Bottom of the lowest band, from local energies, in a one-dimensional lattice with a centre of inversion

A particle in the infinite continuum has H = −∇² + V, where

V = 0.2 C₁ + 0.1 C₂ + 0.05 C₃
C₁ = cos x
C₂ = cos 2x
C₃ = cos 3x

Here x is the position times the lattice's wave number b, and energies are in units of ħ²b²/2m. Bound the least energy E₀, which is measured from V's mean.

Bounds are rounded outwards (lower ones down, upper ones up). Percentages come from the printed numbers.

Term by term V ≥ −(0.2×1 + 0.1×1 + 0.05×1) = −0.35, and subdividing the cell proves V ≥ v = −0.151. To improve on E₀ ≥ −0.151, write H = (∇ + ∇S)†·(∇ + ∇S) + ε, with S real and periodic. Here ε = V + ∇²S − |∇S|² is the local energy of exp(−S). The first term is nonnegative and annihilates exp(−S), so min ε ≤ E₀ ≤ max ε (Barta).

Build S from C₁, C₂ and C₃. Each symmetrized wave C below has −∇²C = tC, so its coefficient in ∇Cᵢ·∇Cⱼ is that in CᵢCⱼ times (tᵢ + tⱼ − t)/2.

wave | t | size at most
C₁ | 1 | 1
C₂ | 4 | 1
C₃ | 9 | 1
C₄ = cos 4x | 16 | 1
C₅ = cos 5x | 25 | 1
C₆ = cos 6x | 36 | 1

C₁² = 1/2 + (1/2) C₂, so |∇C₁|² = 1/2 − (1/2) C₂
C₁C₂ = (1/2) C₁ + (1/2) C₃, so ∇C₁·∇C₂ = C₁ − C₃
C₁C₃ = (1/2) C₂ + (1/2) C₄, so ∇C₁·∇C₃ = (3/2) C₂ − (3/2) C₄
C₂² = 1/2 + (1/2) C₄, so |∇C₂|² = 2 − 2 C₄
C₂C₃ = (1/2) C₁ + (1/2) C₅, so ∇C₂·∇C₃ = 3 C₁ − 3 C₅
C₃² = 1/2 + (1/2) C₆, so |∇C₃|² = 9/2 − (9/2) C₆

For S = s₁C₁ + s₂C₂ + s₃C₃, ε has mean −0.5 s₁² − 2 s₂² − 4.5 s₃², and its terms include C₁ times 0.2 − s₁ − 2 s₁s₂ − 6 s₂s₃, C₂ times 0.1 − 4 s₂ + 0.5 s₁² − 3 s₁s₃ and C₃ times 0.05 − 9 s₃ + 2 s₁s₂.

The coefficients 0.2, 0.025 and 1/180 would make ∇²S cancel V. Tuned for a term-by-term estimate, S = 0.19 C₁ + 0.028 C₂ + 0.007 C₃ gives
ε = −0.0198385 − 0.001816 C₁ + 0.00206 C₂ − 0.00236 C₃ + 0.005558 C₄ + 0.001176 C₅ + 0.0002205 C₆.
The waves add up to at most 0.01320 in size, so E₀ ≥ −0.0331.

Tuned for the true minimum, S = 0.18 C₁ + 0.027 C₂ + 0.006 C₃ gives
ε = −0.01782 + 0.009308 C₁ + 0.00496 C₂ + 0.00572 C₃ + 0.004698 C₄ + 0.000972 C₅ + 0.000162 C₆.
At x = π, ε ≈ −0.0240, and subdivision proves −0.0251 ≤ ε ≤ 0.009 everywhere.

Since min ε is concave in S, it can be maximized numerically, and then proved by subdivision. The listed waves join S in order of their terms' sizes in the last ε above. The shortfall is measured from the upper end of −0.019517876 ≤ E₀ ≤ −0.019517875, which Ritz's method and a Schur complement give in 57 fully symmetric functions (the ground state is positive, so it has that symmetry).

waves in S | rounded coefficients of C₁, C₂, C₃ | E₀ ≥ | relative shortfall | time
C₁, C₂ and C₃ | 0.18, 0.027, 0.006 | −0.0240 | 23% | 7 ms
+ C₄, C₅ | 0.19, 0.028, 0.007 | −0.01982 | 1.5% | 20 ms
+ C₆ | 0.19, 0.028, 0.007 | −0.019565 | 0.24% | 17 ms
+ 6 more from the previous row's ε | 0.19, 0.028, 0.007 | −0.01951788 | 2.6×10⁻⁵% | 10 ms

Second-order perturbation theory gives −0.2²×(1/2)/1 − 0.1²×(1/2)/4 − 0.05²×(1/2)/9 ≈ −0.02139, which is provably too low, by about 9.6% of |E₀|.

Scale V by λ, and compare the first row's bound and relative shortfall with those of the Schur complement on the 4 functions of least t, which lowers λV among the rest to a floor proved afresh for each λ. Barta's bounds use the unrounded coefficients.

λ | E₀ at most | floor of λV | rounded coefficients in S | Barta | Schur
1 | −0.019517875 | −0.151 | 0.18, 0.027, 0.006 | −0.0240 (23%) | −0.019517888 (6.7×10⁻⁵%)
4 | −0.2265435 | −0.601 | 0.52, 0.093, 0.023 | −0.256 (13%) | −0.2265480 (0.0020%)
16 | −1.54590 | −2.41 | 1.1, 0.21, 0.06 | −1.584 (2.5%) | −1.54628 (0.025%)

The Schur bound is the higher at each of these depths.